Raising a lower bound with T1 and T2 operators, a few at a time: two C–C π bonds and one lone pair of acetylene beside hydrogen cyanide, 2.00 Å apart

Acetylene beside hydrogen cyanide, stacked in parallel 2.00 Å apart (atoms 1 to 4 are the first one's). It lies in the xy plane. Bond lengths in Å: C1–C2 1.19. We keep 6 electrons in 5 atom-centred combinations of RHF/6-31G orbitals, and freeze the other 22. They are 1 = sp(N), 2 = pz(C1), 3 = pz(C2), 4 = p(C1), 5 = p(C2).

Let a_p and b_p remove an up and a down electron from orbital p, and E_pq = a_p†a_q + b_p†b_q. Then H = Σ h_pq E_pq + ½ Σ (pq|rs) (E_pq E_rs − δ_qr E_ps) is defined by these rounded integrals, with h_pq = h_qp and (pq|rs) = (qp|rs) = (rs|pq). Any others are set to zero. That can drop small repulsion integrals. With that and the rounding, this H is only a model of the active space. Energies are in millihartree.
h11 = −2286, h22 = −2015, h33 = −2071, h44 = −2044, h55 = −2090, h14 = 10, h15 = −57, h23 = −166, h45 = −172
(11|11) = 774, (11|22) = 201, (11|33) = 253, (11|44) = 206, (11|55) = 270, (22|22) = 631, (22|33) = 351, (22|44) = 569, (22|55) = 344, (33|33) = 633, (33|44) = 342, (33|55) = 575, (44|44) = 640, (44|55) = 355, (55|55) = 653
(15|15) = 3, (23|23) = 6, (24|24) = 34, (35|35) = 34, (45|45) = 6
(11|14) = 12, (11|15) = 8, (11|45) = −2, (22|14) = −2, (22|15) = −9, (22|23) = −10, (22|45) = −9, (33|15) = −18, (33|23) = −10, (33|45) = −8, (44|14) = −2, (44|15) = −10, (44|23) = −10, (44|45) = −10, (55|15) = −21, (55|23) = −10, (55|45) = −9
(23|45) = 4, (24|35) = 5

E₀ is the lowest energy of this finite-basis H for 6 electrons with total spin 0. ⟨H⟩ is linear in the moments γ_pq = ⟨E_pq⟩ and Γ(pq|rs) = ⟨E_pq E_rs⟩ − δ_qr γ_ps, the spin-free one- and two-electron reduced density matrices (RDMs). As H is real, we can take the state to be real, with γ_pq = γ_qp and Γ(pq|rs) = Γ(rs|pq) = Γ(qp|sr). Minimizing ⟨H⟩ over all values of the moments that meet a chosen set of necessary conditions is a semidefinite program, and gives a lower bound (the variational 2-RDM method, or bootstrap).

Our operators are the excitations E_pq, the triplet excitations M_pq = √6 b_p†a_q, the singlet pairs S_pq = b_q a_p + b_p a_q, the triplet pairs T_pq = √6 a_q a_p, the hole pairs S† and T†, and c_p = √2 a_p and c†. The square roots only clear fractions. Averaging a state over all directions of its spin leaves γ and Γ unchanged, so we always do so, for trial states too. Then γ and Γ determine the averages of our operators' products, through ⟨a_p†a_q⟩ = γ_pq/2, ⟨a_p†b_r†b_s a_q⟩ = [2Γ(pq|rs) + Γ(ps|rq)]/6 and ⟨a_p†a_r†a_s a_q⟩ = [Γ(pq|rs) − Γ(ps|rq)]/6, and the same with a and b exchanged.

The N-representability conditions that we impose are:
- Sum rules, two for the number of electrons and one for the total spin: Σ γ_pp = 6, Σ_r Γ(pq|rr) = 5γ_pq and Σ_r Γ(pr|rq) = −γ_pq.
- The square O†O has ⟨O†O⟩ ≥ 0 for every real combination O of the operators in a chosen basis, so that their moment matrix ⟨A†B⟩ is positive semidefinite. It has a block for each type of operator, and the constant 1 counts as type E. Complete blocks give the P (S, T), Q (S†, T†) and G (E, M) conditions.

For a cubic operator O, the three-body terms cancel in the anticommutator {O†, O} = O†O + OO†, which we take as its square. So ⟨{O†, O}⟩ ≥ 0 is one more condition on the same moments (Erdahl). Cubic operators in the basis get blocks of their own, with entries ⟨{A†, B}⟩. The blocks Ec and Ma hold the products E_pq c_r (spin 1/2) and M_pq a_r (spin 3/2), and if complete they give the T2 condition. Sc and Ta hold S_pq c_r (spin 1/2) and T_pq a_r (spin 3/2), and give T1. Not all are independent, as S_pq c_r + S_qr c_p + S_rp c_q = 0. As in the T2′ condition, block Ec can also take linear operators L′ and L″, through ⟨(O + L′)†(O + L′) + (O + L″)(O + L″)†⟩ ≥ 0. We still write this as ⟨{O†, O}⟩, counting L′ and L″ among O's terms and marking them, as in c1′ and c1″.

This H is small enough to diagonalize, so we do that first. To make a trial state, we take the main kets of the exact lowest state, and optimize and round their amplitudes. This trial state, which we don't normalize, gives an upper bound. In its kets, pq creates the singlet pair a_p†b_q† + a_q†b_p†, and pp creates a_p†b_p†.
ψ = 200|11 23 45⟩ + 176|11 33 44⟩ + 166|11 23 44⟩ + 145|11 22 45⟩ + 133|11 22 55⟩ + 131|11 33 45⟩ + 115|11 23 55⟩ + 85|11 22 44⟩ + 54|11 33 55⟩ − 31|14 23 55⟩ + 29|15 23 44⟩ + 29|15 33 44⟩ − 24|14 22 55⟩ − 20|14 33 55⟩ + 18|11 24 35⟩ + 15|15 22 44⟩ − 12|11 22 33⟩ − 11|11 44 55⟩ + 3|23 44 55⟩ + 3|33 44 55⟩ − 2|13 24 55⟩
Its energy is U ≈ −8247.744, and its correlation energy, counted from the determinant of its most occupied natural orbitals, is 72. The orbitals hold 1.97, 0.99, 1.01, 1.14 and 0.89 electrons. By the gap we mean U minus the lower bound, and by a gain or loss a rise or fall of the lower bound. We also use E₀ to judge our progress and decide when to stop.

We start with every linear and quadratic operator in the basis. The bound is then −8250.199.

At each step we look for single operators or small groups that would rule out the current minimizer, and shortlist them, mainly by cheap estimates that use ψ. We try each candidate by solving again, and keep the one that raises the bound most per operator. Those that we show or work through are picked afterwards: the winner, and a sample that favours large gains and violations. Choices are made before rounding, and ties or very near ties are broken arbitrarily. Gains, losses and computed bounds follow from the rounded gaps, so a very small gain or loss shows as zero. Moments, matrix entries, weights and other diagnostics are each rounded from unrounded values, so they can disagree in the last digits, or show as zero when small. Numbers are computed in floating point unless they are called proved. Proved bounds are rounded outwards, and the windows between them come from the printed numbers, as do percentages. By the minimizer we mean the optimal moments, taken near their analytic centre if they aren't unique.

The dual solution is a certificate: it writes ⟨H⟩ as the bound plus nonnegative terms, such as weighted squares. A term's slack is its value in ψ, so the slacks add up to the gap and show where the bound, or ψ, falls short. In a tight certificate, an operator's square can therefore have a large weight only if the operator nearly annihilates ψ. A certificate's split into squares isn't unique, so squares that we quote in different places can come from different splits.

Step 1. The gap is 2.455. We try 22 candidates, and show 5.
Terms with most slack, taking at most one from each block: the square of E22 + E44 − 0.81 E33 − 0.79 E55 + … with weight 91 has 1.1.
Gains from some candidates: M22a5 and M42a3 → 0.028; M23a4, M23a5, M31a3, M32a4 and M33a5 → 0.304; S22c1, S22c4, S22c5, S33c5 and S34c2 → 0.364; S22c3 and S24c5 → 0.025; S22c4, S25c3, S33c1, S33c4 and S33c5 → 0.375.
A larger group can help where its members can't. So when progress is slow, we may also add many of a block's operators at once, and repeatedly drop those that the certificate needs least. Of the groups along the way that are small enough for one step (never over 14) and keep over 15% of the gain that the pruning starts with, we take the one that gains most per operator. Blocks that are hardly violated or lack fewer than four operators are left out. A dash means that the operators added gain too little to be worth pruning, or that pruning left no such group. In block Ec the pruning starts from only 64 of the missing operators.
block | lowest eigenvalue if complete | missing operators | gain from all | group left by pruning | its gain | per operator
Ec | −0.014 | 135 | 1.729 | – | – | –
Ma | −0.0094 | 50 | 0.727 | M12a5, M22a3, M41a2, M42a5, M43a4, M52a4, M53a4 | 0.370 | 0.053
Sc | −0.012 | 50 | 0.726 | S22c4, S23c1, S25c3, S33c4, S33c5 | 0.382 | 0.076
We keep S22c4, S23c1, S25c3, S33c4 and S33c5.

Step 2. The gap is 2.073. We try 37 candidates, and show 5.
Slack in each block or other part of the certificate, leaving out any that rounds to zero: E 1.32, M 0.38, S 0.06, S† 0.24, T† 0.05, Sc 0.02.
Gains from some candidates: M32a3, M42a5, M43a5, M52a4 and M52a5 → 0.027; S13c2 → 0.014; S22c1, S22c5, S34c2, S44c1 and S44c5 → 0.089; S22c3 and S44c3 → 0.002; S35c2 → 0.013.
We again add many operators at once and prune them. In block Ec the pruning starts from only 64 of the missing operators.
block | lowest eigenvalue if complete | missing operators | gain from all | group left by pruning | its gain | per operator
Ec | −0.011 | 135 | 1.347 | – | – | –
Ma | −0.010 | 50 | 0.345 | M12a5, M22a3, M23a4, M32a3, M32a4, M42a3, M43a4, M43a5, M51a3, M52a4, M52a5, M53a4 | 0.161 | 0.013
Sc | −0.013 | 45 | 0.344 | S22c5, S35c2, S45c1, S55c4 | 0.147 | 0.037
We keep S22c5, S35c2, S45c1 and S55c4.

If a square averages to −v at the minimizer, forcing it up to zero should raise the bound by about kv²/2, where k is its stiffness. A new operator often gains more than that, since it allows other squares too. One extra solve gives the stiffness of every square: 1/k = gᵀ(∇²Φ)⁻¹g, where g is the gradient of that average with respect to the independent moments, and Φ = −μ Σ log det is the interior-point solver's barrier, summed over the blocks and scalar inequalities, at the central path's point with μ = gap/200.

Step 3. The gap is 1.926. We try 28 candidates, and show 6.
The minimizer has Γ(33|44) = 1.257 (1.249 in ψ) and Γ(24|42) = −0.561 (−0.566 in ψ; coefficient 34 in ⟨H⟩, counting every term with this moment). For A = M42a3, B = M23a4 and C = M32a4,
⟨{A†, A}⟩ = 3γ44 + Γ(22|33) − 2Γ(22|44) − Γ(23|32) − Γ(24|42) − 2Γ(33|44) − Γ(34|43) = 0.0054
⟨{A†, B}⟩ = 3Γ(24|24) = −0.0681, ⟨{B†, B}⟩ = 3γ22 − 2Γ(22|33) − 2Γ(22|44) − Γ(23|32) − Γ(24|42) + Γ(33|44) − Γ(34|43) = 1.461
⟨{A†, C}⟩ = −3Γ(34|34) = 0.0185, ⟨{B†, C}⟩ = −3Γ(23|23) = −0.974, ⟨{C†, C}⟩ = 3γ33 − 2Γ(22|33) + Γ(22|44) − Γ(23|32) − Γ(24|42) − 2Γ(33|44) − Γ(34|43) = 0.770
So O = A + 0.2B + 0.2C has ⟨{O†, O}⟩ = −0.0031, against 0.0015 in ψ.
Adding M23a4, M32a4 and M42a3 would give the enlarged matrix the lowest eigenvalue −0.0034, whose eigenvector's square has stiffness 2900, which suggests a gain of 0.017. They gain 0.048, though none of them helps alone.
Other candidates:
add | lowest eigenvector of the enlarged matrix | eigenvalue −v | eigenvector's square in ψ | k | kv²/2 | gain
S12c3 | 0.5 S25c3 + 0.5 S55c4 − 0.4 S12c3 + 0.4 S33c4 + … | −0.00086 | 0.00042 | 19000 | 0.007 | 0.027
S13c2 | 0.5 S25c3 + 0.5 S55c4 + 0.4 S13c2 + 0.4 S33c4 + … | −0.00084 | 0.00040 | 20000 | 0.007 | 0.027
S14c5 | 0.9 S55c4 + 0.2 S45c1 − 0.2 S35c2 + 0.08 S14c5 + … | −0.00050 | 0.00038 | 80000 | 0.010 | 0.019
S23c4 | 0.6 S25c3 − 0.4 S55c4 − 0.4 S22c5 + 0.3 S23c4 + … | −0.0010 | 0.00088 | 3800 | 0.002 | 0.009
S34c2, S44c5 | 0.7 S44c5 + 0.5 S22c5 + 0.4 S34c2 − 0.3 S33c5 + … | −0.0052 | 0.0028 | 1600 | 0.022 | 0.069
We keep S34c2 and S44c5. To see why S34c2 and S22c5 go together, note that (S34c2)†|11 23 45⟩ = −0.5 (S22c5)†|11 33 44⟩ and (S34c2)†|11 24 35⟩ = −0.5 (S22c5)†|11 33 44⟩. In ψ, |11 23 45⟩, |11 24 35⟩ and |11 33 44⟩ have amplitudes 200, 18 and 176, so they cancel in the adjoint of S34c2 + 0.62 S22c5. Its square averages to 0.045 in ψ, against 0.75 for S34c2 alone. The new certificate has S34c2 in the square of S33c4 + 0.95 S25c3 + 0.92 S55c4 − 0.68 S34c2 − 0.67 S22c5 − 0.55 S22c4 + …, with weight 10, and its cross terms with S34c2 supply −16 of the coefficient −20 of Γ(23|44) in ⟨H⟩.

Step 4. The gap is 1.857. We try 20 candidates, and show 7.
The minimizer has Γ(33|44) = 1.257 (1.249 in ψ) and Γ(24|42) = −0.561 (−0.566 in ψ; coefficient 34 in ⟨H⟩). For A = M42a3, B = M32a4 and C = M23a4,
⟨{A†, A}⟩ = 3γ44 + Γ(22|33) − 2Γ(22|44) − Γ(23|32) − Γ(24|42) − 2Γ(33|44) − Γ(34|43) = 0.00509
⟨{A†, B}⟩ = −3Γ(34|34) = 0.0225, ⟨{B†, B}⟩ = 3γ33 − 2Γ(22|33) + Γ(22|44) − Γ(23|32) − Γ(24|42) − 2Γ(33|44) − Γ(34|43) = 0.771
⟨{A†, C}⟩ = 3Γ(24|24) = −0.0622, ⟨{B†, C}⟩ = −3Γ(23|23) = −0.974, ⟨{C†, C}⟩ = 3γ22 − 2Γ(22|33) − 2Γ(22|44) − Γ(23|32) − Γ(24|42) + Γ(33|44) − Γ(34|43) = 1.461
So O = A + 0.16B + 0.15C has ⟨{O†, O}⟩ = −0.00051, against 0.00036 in ψ.
Adding M23a4, M32a4 and M42a3 would give eigenvalue −0.00051 and stiffness 17000, so we expect 0.002. They gain 0.005, though none of them helps alone.
Other candidates:
add | eigenvector | −v | in ψ | k | kv²/2 | gain
S11c4 | 0.9 S55c4 + 0.3 S34c2 + 0.3 S22c5 − 0.008 S11c4 + … | −0.00024 | 0.00082 | 61000 | 0.002 | 0.006
S11c5 | 0.8 S55c4 + 0.4 S34c2 + 0.4 S22c5 − 0.007 S11c5 + … | −0.00017 | 0.0011 | 56000 | 0.001 | 0.004
S22c1 | 0.7 S34c2 + 0.6 S22c5 − 0.3 S33c5 − 0.1 S22c1 + … | −0.0015 | 0.00085 | 30000 | 0.034 | 0.033
S33c1 | 0.6 S34c2 + 0.6 S22c5 − 0.3 S33c5 + 0.1 S33c1 + … | −0.0014 | 0.00084 | 33000 | 0.032 | 0.032
S44c1 | 0.8 S44c5 + 0.3 S22c5 + 0.2 S34c2 − 0.1 S44c1 + … | −0.0010 | 0.00090 | 17000 | 0.009 | 0.015
S55c1 | 0.8 S44c5 + 0.4 S22c5 + 0.3 S34c2 + 0.1 S55c1 + … | −0.00079 | 0.0013 | 19000 | 0.006 | 0.012
We keep S22c1, which takes three electrons from sp(N) and pz(C1). The new certificate has S22c1 in the square of S34c2 + 0.87 S22c5 − 0.42 S33c5 − 0.18 S22c1 + …, with weight 18.

Step 5. The gap is 1.824. We try 16 candidates, and show 5.
Terms with most slack: the square of E44 + 0.78 E22 − 0.64 E55 − 0.8 + … with weight 132 has 1.03; the square of S24† + 0.82 S35† + 0.69 S25† + 0.69 S34† + … with weight 52 has 0.21.
Gains from some candidates: M23a4, M32a4 and M42a3 → 0.004; S14c5 → 0.015; S15c4 → 0.015; S44c1 → 0.013; S55c1 → 0.011.
We again add many operators at once and prune them. In block Ec the pruning starts from only 64 of the missing operators.
block | lowest eigenvalue if complete | missing operators | gain from all | group left by pruning | its gain | per operator
Ec | −0.012 | 135 | 1.098 | E11c3, E22c3, E23c3, E32c2, E33c2, E43c5, E44c2, E45c3, E52c4, E54c2, E54c3, E55c3, c2′, c3′ | 0.270 | 0.019
Ma | −0.0034 | 50 | 0.096 | M11a2, M22a3, M41a3, M42a5, M43a4, M52a4, M53a4 | 0.029 | 0.0041
Sc | −0.0042 | 38 | 0.095 | S14c3, S22c3, S24c3, S25c4, S33c1, S33c2, S34c1, S35c1, S44c2, S44c3, S55c2, S55c3 | 0.055 | 0.0046
We keep E11c3, E22c3, E23c3, E32c2, E33c2, E43c5, E44c2, E45c3, E52c4, E54c2, E54c3, E55c3, c2′ and c3′.

Step 6. The gap is 1.554. We try 52 candidates, and show 8.
The minimizer has Γ(24|24) = −0.026 (−0.019 in ψ; coefficient 34 in ⟨H⟩). For A = S44c5, B = S22c5, C = S33c5 and D = S44c1,
⟨{A†, A}⟩ = 8 − 8γ44 − 4γ55 + 4Γ(44|44) + 4Γ(44|55) = 0.06828
⟨{A†, B}⟩ = 4Γ(24|24) = −0.1053, ⟨{B†, B}⟩ = 8 − 8γ22 − 4γ55 + 4Γ(22|22) + 4Γ(22|55) = 1.935
⟨{A†, C}⟩ = 4Γ(34|34) = −0.0417, ⟨{B†, C}⟩ = 4Γ(23|23) = 1.3120, ⟨{C†, C}⟩ = 8 − 8γ33 − 4γ55 + 4Γ(33|33) + 4Γ(33|55) = 1.050
⟨{A†, D}⟩ = −4γ15 + 4Γ(15|44) = 0.3434, ⟨{B†, D}⟩ = 0, ⟨{C†, D}⟩ = 0, ⟨{D†, D}⟩ = 8 − 4γ11 − 8γ44 + 4Γ(11|44) + 4Γ(44|44) = 2.045
So O = A + 0.18B − 0.18C − 0.17D has ⟨{O†, O}⟩ = −0.00058, against 0.0017 in ψ.
Adding S44c1 would give eigenvalue −0.0021 and stiffness 11000, so we expect 0.024. It gains 0.036.
Other candidates:
add | eigenvector | −v | in ψ | k | kv²/2 | gain
E11c2 | 0.6 c2′ − 0.6 c3′ + 0.2 E22c3 + 0.04 E11c2 + … | −0.00016 | 0.0017 | 890000 | 0.011 | 0.021
E25c5 | 0.7 c2′ − 0.6 c3′ + 0.2 E44c2 + 0.05 E25c5 + … | −0.00054 | 0.0015 | 620000 | 0.090 | 0.081
E34c5 | 0.7 c2′ − 0.6 c3′ + 0.2 E44c2 − 0.018 E34c5 + … | −0.00024 | 0.0015 | 1000000 | 0.029 | 0.036
E42c5 | 0.7 c2′ − 0.6 c3′ + 0.2 E44c2 + 0.03 E42c5 + … | −0.00019 | 0.0018 | 650000 | 0.012 | 0.023
S13c2 | 0.6 S55c4 + 0.4 S22c5 + 0.3 S34c2 + 0.3 S13c2 + … | −0.00060 | 0.00093 | 16000 | 0.003 | 0.012
S14c5 | 0.9 S55c4 + 0.3 S44c5 + 0.2 S22c5 + 0.1 S14c5 + … | −0.00070 | 0.0013 | 37000 | 0.009 | 0.024
S24c3 | 0.8 S24c3 − 0.4 S55c4 − 0.3 S34c2 − 0.2 S35c2 + … | −0.0018 | 0.00064 | 6600 | 0.011 | 0.032
We keep E25c5, which takes two electrons from p(C2) and puts one into pz(C1).

Step 7. The gap is 1.473. We try 51 candidates, and show 8.
The minimizer has Γ(44|44) = 0.5251 (0.5278 in ψ) and Γ(24|24) = −0.023 (−0.019 in ψ; coefficient 34 in ⟨H⟩). For A = S44c5, B = S44c1, C = S22c5 and D = S33c5,
⟨{A†, A}⟩ = 8 − 8γ44 − 4γ55 + 4Γ(44|44) + 4Γ(44|55) = 0.06575
⟨{A†, B}⟩ = −4γ15 + 4Γ(15|44) = 0.34307, ⟨{B†, B}⟩ = 8 − 4γ11 − 8γ44 + 4Γ(11|44) + 4Γ(44|44) = 2.042
⟨{A†, C}⟩ = 4Γ(24|24) = −0.0937, ⟨{B†, C}⟩ = 0, ⟨{C†, C}⟩ = 8 − 8γ22 − 4γ55 + 4Γ(22|22) + 4Γ(22|55) = 1.929
⟨{A†, D}⟩ = 4Γ(34|34) = −0.0386, ⟨{B†, D}⟩ = 0, ⟨{C†, D}⟩ = 4Γ(23|23) = 1.3120, ⟨{D†, D}⟩ = 8 − 8γ33 − 4γ55 + 4Γ(33|33) + 4Γ(33|55) = 1.050
So O = A − 0.17B + 0.16C − 0.16D has ⟨{O†, O}⟩ = −0.00042, against 0.0011 in ψ.
Adding S44c1 would give eigenvalue −0.0020 and stiffness 11000, so we expect 0.022. It gains 0.035.
Other candidates:
add | eigenvector | −v | in ψ | k | kv²/2 | gain
E11c2 | 0.7 c2′ − 0.6 c3′ + 0.2 E22c3 + 0.04 E11c2 + … | −0.00014 | 0.0015 | 1000000 | 0.010 | 0.018
E43c4 | 0.7 c2′ − 0.5 c3′ − 0.2 E33c2 + 0.03 E43c4 + … | −0.00042 | 0.0013 | 840000 | 0.074 | 0.065
E44c3, E55c2, c2″ | 0.5 c2″ − 0.4 E23c3 − 0.4 E44c2 − 0.4 c2′ + … | −0.0019 | 0.0023 | 67000 | 0.12 | 0.160
E51c3 | 0.7 c2′ − 0.5 c3′ + 0.2 E44c2 − 0.017 E51c3 + … | −0.00024 | 0.0015 | 860000 | 0.025 | 0.035
E52c1 | 0.7 c2′ − 0.6 c3′ + 0.2 E44c2 + 0.009 E52c1 + … | −0.000088 | 0.0014 | 1200000 | 0.005 | 0.011
S12c3 | 0.6 S55c4 + 0.4 S22c5 + 0.4 S34c2 − 0.3 S12c3 + … | −0.00058 | 0.00093 | 15000 | 0.003 | 0.011
S24c3 | 0.7 S24c3 − 0.5 S55c4 − 0.3 S35c2 + 0.2 S22c5 + … | −0.0017 | 0.00028 | 8800 | 0.013 | 0.034
We keep E43c4, which takes two electrons from pz(C2) and p(C1) and puts one into p(C1).

At steps 3 and 7 we also tried adding many operators at once and pruning them, but got no better small group. With 28 operators added, the bound is −8249.152 and the gap is 1.408. We stop here to keep the program small.

To judge what completing one block would gain, we can add up kv²/2 over the negative eigenvectors that it would have at the last minimizer:
block | lowest eigenvalue | Σ kv²/2 | gain
Ec | −0.0092 | 1.1 | 0.682
Ma | −0.0049 | 0.077 | 0.093
Sc | −0.0062 | 0.082 | 0.091
Ta | 0 | 0 | 0.000
Completing every cubic block would leave a gap of 0.726.

The sum-of-squares certificate for the conditions that we chose, rounded to rational numbers and verified in exact arithmetic, proves E₀ ≥ −8249.152. These are some of its main squares:
weight | operator | slack
89 | E44 − 0.95 E55 − 0.73 E45 + 0.54 E54 + … | 0.81
101 | c2′ − 0.73 c3′ − 0.28 E33c2 + 0.25 E44c2 + … | 0.24
45 | S55c4 + 0.23 S35c2 − 0.19 S25c3 + 0.15 S45c1 + … | 0.03
28 | S35c2 − 0.5 S25c3 + 0.14 S22c4 + 0.12 S33c4 + … | 0.01
10 | S34c2 + 0.94 S22c5 + 0.68 S25c3 + 0.6 S33c4 + … | 0.03
4.7 | S25c3 + 0.91 S33c4 − 0.43 S22c4 − 0.42 S44c5 + … | 0.01
Note that S55c4|14 23 55⟩ = S45c1|11 23 45⟩. These kets have amplitudes −31 and 200 in ψ, so they cancel in S55c4 + 0.15 S45c1. Its square averages to 0.0064 in ψ, against 0.066 for S55c4 alone.
Note that (S35c2)†|11 23 45⟩ = (S25c3)†|11 23 45⟩ and (S35c2)†|11 24 35⟩ = −2 (S25c3)†|11 23 45⟩. In ψ, |11 23 45⟩ and |11 24 35⟩ have amplitudes 200 and 18, so they cancel in the adjoint of S35c2 − 0.82 S25c3. Its square averages to 0.010 in ψ, against 0.52 for S35c2 alone.
Note that S25c3|11 23 45⟩ = −0.5 S33c4|11 33 44⟩ and S25c3|11 24 35⟩ = −0.5 S33c4|11 33 44⟩. In ψ, |11 23 45⟩, |11 24 35⟩ and |11 33 44⟩ have amplitudes 200, 18 and 176, so they cancel in S25c3 + 0.62 S33c4. Its square averages to 0.047 in ψ, against 0.74 for S25c3 alone.

With the trial state, we have proved −8249.152 ≤ E₀ ≤ −8247.743, a window of 1.409, or 2.0% of ψ's correlation energy. Our earlier diagonalization gave E₀ ≈ −8247.797, so the lower bound is off by 1.355 and the upper by 0.054.